Casimir inequalities for the spin-(1, ½, 1) Heisenberg chain of linked isosceles triangles

Each cell n ∈ ℤ has spins aₙ, bₙ and cₙ of lengths 1, ½ and 1 (ħ = 1), and

H = Σₙ [4 (aₙ·bₙ + bₙ·cₙ) + 3 aₙ·cₙ + 8 cₙ·aₙ₊₁].

Bound the ground-state energy per cell, e, in exact rationals by adding angular momenta.

Bounds and percentage ranges are rounded outwards (lower ends down, upper ends up), but a fraction's decimal after ≈ is rounded to the nearest. The gap and percentages come from the printed bounds.

Averaged over n, let x = ⟨aₙ·bₙ + bₙ·cₙ⟩/2, y = ⟨aₙ·cₙ⟩ and z = ⟨cₙ·aₙ₊₁⟩, so that e = 8x + 3y + 8z. A block here is two groups of spins, with one coupling inside each and one between them. The pairs in a group of total length A add up to [A(A + 1) − Σs(s + 1)]/2, and groups of lengths A ≥ B have a scalar product in [−B(A + 1), AB]. A block's lowest level, averaged over its images under the lattice's symmetries, is a linear inequality on the means, and a linear program combines these.

Single bonds give x ≥ −1, y ≥ −2 and z ≥ −2, so e ≥ −8 − 6 − 16 = −30.

Blocks of three spins:
- (a₁ + b₁ + c₁)² ≥ 3/4 (spin ½ or more) puts its three pairs' sum at or above (3/4 − 2×2 − 3/4)/2, so 2x + y ≥ −2 (the last optimum had −4).
- c₁·(b₁ + a₂) ≥ −1×(3/2 + 1), so x + z ≥ −5/2 (was −3).
Then e = 3(2x + y) + 2(x + z) + 6z ≥ −6 − 5 − 12 = −23. An optimal point is x = −1/2, y = −1, z = −2. Such blocks of four, five or six gain nothing in x, y and z alone.

Bring in the uncoupled p = ⟨bₙ·aₙ₊₁ + cₙ·bₙ₊₁⟩/2, which must cancel in the end:
- With b₁ + c₁ of length ½ or 3/2, (a₁ + a₂)·(b₁ + c₁) + 2 b₁·c₁ is at least −3/2 − 2 = −7/2 or −9/2 + 1 = −7/2, so 3x + y + z + p ≥ −7/2.
- With c₁ + a₂ of length 0, 1 or 2, −2 b₁·(c₁ + a₂) + c₁·a₂ is at least 0 − 2 = −2, −1 − 1 = −2 or −2 + 1 = −1, so −2x + z − 2p ≥ −2.
- b₁·a₂ ≤ ½×1, so p ≤ 1/2.
Then e = 3(3x + y + z + p) + (1/2)(−2x + z − 2p) + (9/2)z − 2p ≥ −21/2 − 1 − 9 − 1 = −43/2 = −21.5. An optimal point is x = −1/2, y = −1/2, z = −2, p = 1/2.

Bring in the uncoupled q = ⟨aₙ·aₙ₊₁ + cₙ·cₙ₊₁⟩/2 and r = ⟨cₙ·aₙ₊₂⟩, which must cancel in the end:
- With a₁ + b₁ + a₂ of length ½, 3/2 or 5/2, 5 c₁·(a₁ + b₁ + a₂) + 2 (a₁·b₁ + a₁·a₂ + b₁·a₂) is at least −5 − 4 = −9, −25/2 − 1 = −27/2 or −35/2 + 4 = −27/2, so 7x + 5y + 5z + 2p + 2q ≥ −27/2.
- (b₁ + c₁ + a₂)² ≥ 3/4 (spin ½ or more) puts its three pairs' sum at or above (3/4 − 3/4 − 2×2)/2, so x + z + p ≥ −2.
- With a₁ + b₁ of length ½ or 3/2, −3 a₂·(a₁ + b₁) + 2 a₁·b₁ is at least −3/2 − 2 = −7/2 or −9/2 + 1 = −7/2, so 2x − 3p − 3q ≥ −7/2.
- With c₁ + a₂ of length 0, 1 or 2, a₁·(c₁ + a₂) + 2 c₁·a₂ is at least 0 − 4 = −4, −2 − 2 = −4 or −3 + 2 = −1, so y + 2z + q ≥ −4.
- With c₁ + a₂ of length 0, 1 or 2, −a₃·(c₁ + a₂) + c₁·a₂ is at least 0 − 2 = −2, −1 − 1 = −2 or −2 + 1 = −1, so z − q − r ≥ −2.
- With c₁ + a₃ of length 0, 1 or 2, −4 b₂·(c₁ + a₃) + c₁·a₃ is at least 0 − 2 = −2, −2 − 1 = −3 or −4 + 1 = −3, so −8p + r ≥ −3.
Then e = (91/190)(7x + 5y + 5z + 2p + 2q) + (149/38)(x + z + p) + (69/190)(2x − 3p − 3q) + (23/38)(y + 2z + q) + (9/19)(z − q − r) + (9/19)(−8p + r) ≥ −2457/380 − 149/19 − 483/380 − 46/19 − 18/19 − 27/19 = −387/19 ≈ −20.3684. An optimal point is x = −11/38, y = −13/19, z = −2, p = 11/38, q = 13/19, r = −13/19.

All two-group blocks of up to six among seven consecutive spins (ordered a₁, b₁, c₁, a₂, …), with 12 unknowns, stay at −387/19. The uncoupled p, q and r were picked with hindsight, by trying subsets of the means in this program's certificate.

From above, take products of blocks in which two groups at full length are coupled to their least total spin. The projection theorem gives the moments, and a bond between blocks has their product. Periods of 1, 2 and 3 cells were searched.
- Single spins, repeated every cell: point a₁ up and b₁, c₁ down. Then x = (−1/2 + 1/2)/2 = 0, y = −1 and z = −1, so e ≤ −11.
- Pairs, repeated every cell: couple c₁ with a₂ to a singlet, so that ⟨c₁·a₂⟩ = −2; point b₁ up. Then x = 0, y = 0 and z = −2, so e ≤ −16.
- Up to five spins, repeated every two cells: couple b₁ + a₂ (spin 3/2) with c₁ + b₂ (spin 3/2) to a singlet, so that, for example, ⟨b₁·b₂⟩ = −5/12, ⟨c₁·a₂⟩ = −5/3 and ⟨b₁·c₁⟩ = −5/6; couple c₂ with a₃ to a singlet, so that ⟨c₂·a₃⟩ = −2. Then x = (2×0 − 2×5/6)/4 = −5/12, y = 0 and z = (−5/3 − 2)/2 = −11/6, so e ≤ −18.

Numerically, locally translation-invariant density matrices on 8 spins certify e ≥ −18.624 (0.7 s for the best cluster tried), and a matrix-product state of bond dimension 32 certifies e ≤ −18.467 (2 s). The gap between the rational bounds −387/19 and −18 is 2.37, about 13% of |e| ≈ 18.467. By the numerical bounds, the rational lower bound's own error is 73 to 81% of that gap.

The matrix-product state has x = −0.4046, y = −0.1840, z = −1.8349, p = 0.2832, q = 0.1720 and r = −0.1928 (uncertified). Its excess over −387/19 is the sum of each inequality's slack times its multiplier:

inequality | slack | multiplier | product
7x + 5y + 5z + 2p + 2q ≥ −27/2 | 1.4837 | 91/190 | 0.7106
x + z + p ≥ −2 | 0.0437 | 149/38 | 0.1714
2x − 3p − 3q ≥ −7/2 | 1.3252 | 69/190 | 0.4813
y + 2z + q ≥ −4 | 0.3182 | 23/38 | 0.1926
z − q − r ≥ −2 | 0.1859 | 9/19 | 0.0881
−8p + r ≥ −3 | 0.5416 | 9/19 | 0.2565

These products, from the rounded means, add up to 1.9005.